Vibrational levels v = 0 to 7 of ¹¹B³¹P

The ³Π state of ¹¹B³¹P, not rotating and with electron spin ignored, is modelled in cm⁻¹ on the whole line by

H = −5.998 d²/dx² + V, V = 36980y² − 300y³ − 1000y⁴ − 600y⁵, y = 1 − e⁻ˣ < 1.

Here x = 1.7(r − 1.754) for a bond length r in Å, and the reduced mass 8.1223 u gives the kinetic coefficient K = 5.998. V was fitted to CCSD(T)/def2-TZVPP energies from 1.51 to 2.12 Å (rms error 2 cm⁻¹ about its unrounded minimum) and made to keep a single well outside that range; the rounded numbers define H.

Enclose the eigenvalues E₀ < … < E₇. Could a single Morse curve have these 8 levels? All claims are about this model, not about experiment.

Bounds, including derived ones and any figure marked "at least", are rounded outwards (lower ones down, upper ones up). Unless stated otherwise, widths and differences come from the printed numbers.

A lower bound on E₇ from a trial function needs one on E₈ first. The Morse curve M = 35080y² lies under V, since V − M ≈ 1900y² − 300y³ − 1000y⁴ − 600y⁵ is never negative for y ≤ 1 (Sturm's theorem). Its levels, 917.409(v + ½) − 5.998(v + ½)², are lower bounds by the min–max principle: E₀ ≥ 457.2, E₁ ≥ 1362.6, E₂ ≥ 2256.0, E₃ ≥ 3137.4, E₄ ≥ 4006.8, E₅ ≥ 4864.3, E₆ ≥ 5709.7, E₇ ≥ 6543.1 and E₈ ≥ 7364.6.

As trial functions take φ_v = exp(−(77.76 − v)x − 78.3e⁻ˣ) L_v^(155.52 − 2v)(156.6e⁻ˣ), with L a Laguerre polynomial. They are the eigenfunctions of a Morse curve close to 36773(y − 0.000511)², and their mean energies ε and variances σ² are rational. Kato's inequalities, ε − σ²/(β − ε) ≤ E_v ≤ ε + σ²/(ε − α) for E_(v−1) ≤ α < ε < β ≤ E_(v+1), pass each level's best bound so far to its neighbour. Going down, the first step is 6708.44908 − 81.471/(7364.6 − 6708.44908) for E₇. Going up from E₀ ≤ 469.3393, the first step is 1398.62822 + 22.132/929.28892 for E₁.

v | ε | σ² | lower | upper
0 | 469.33921 | 9.112 | 469.3294 | 469.3393
1 | 1398.62822 | 22.132 | 1398.6040 | 1398.6521
2 | 2315.26883 | 28.624 | 2315.2371 | 2315.3001
3 | 3219.25187 | 28.943 | 3219.2193 | 3219.2839
4 | 4110.56886 | 26.559 | 4110.5386 | 4110.5987
5 | 4989.21202 | 27.915 | 4989.1797 | 4989.2438
6 | 5855.17424 | 42.262 | 5855.1247 | 5855.2231
7 | 6708.44908 | 81.471 | 6708.3249 | 6708.5446

Lehmann's method uses all functions at once: if (H − λ)(H − 7364.6) is negative on a j-dimensional space, at least j levels lie between λ and 7364.6, and as at most 8 lie below that, E_(8−j) > λ. Take exp(−(70.76 + k)x − 78.3e⁻ˣ) for k = 0, …, N − 1, which span φ₀ to φ₇ at N = 8. With Ritz values from above, the widths for some of the levels, in parts per million of the fundamental (929.3 cm⁻¹), are as follows. The first row is the table above, and the others are taken before rounding. Only the first row's time includes optimizing the exponents.

functions | E₀ | E₁ | E₃ | E₅ | E₆ | E₇ | time
one each | 11 | 52 | 70 | 69 | 110 | 240 | 700 ms
N = 8 | <0.001 | <0.001 | 0.0047 | 9.0 | 20 | 100 | 10 ms
N = 12 | <0.001 | <0.001 | <0.001 | <0.001 | 0.0027 | 5.6 | 10 ms
N = 16 | <0.001 | <0.001 | <0.001 | <0.001 | <0.001 | 0.0015 | 20 ms

For v = 3 and 4, ε is provably below E_v (by up to 0.0014), so the mean alone would have been a false upper bound. The best of these enclosures for ¹¹B³¹P, rounded outwards, are:

v | E_v | E_v − 2E_(v−1) + E_(v−2)
0 | [469.33049, 469.33050] | –
1 | [1398.62260, 1398.62261] | –
2 | [2315.26709, 2315.26710] | [−12.64764, −12.64760]
3 | [3219.25307, 3219.25308] | [−12.65853, −12.65849]
4 | [4110.57025, 4110.57026] | [−12.66882, −12.66878]
5 | [4989.20902, 4989.20903] | [−12.67843, −12.67839]
6 | [5855.16037, 5855.16038] | [−12.68744, −12.68740]
7 | [6708.41595, 6708.41596] | [−12.69579, −12.69575]

A Morse spectrum has equal second differences, so these levels are not one. Extrapolating it from the lowest three gives 21E₂ − 35E₁ + 15E₀ for v = 7. That lies in [6708.77489, 6708.77560], and is too high by at least 0.35 cm⁻¹.

Gaps and ratios use the printed bounds unless stated. Intermediate decimals and uncertified values are each rounded from full precision.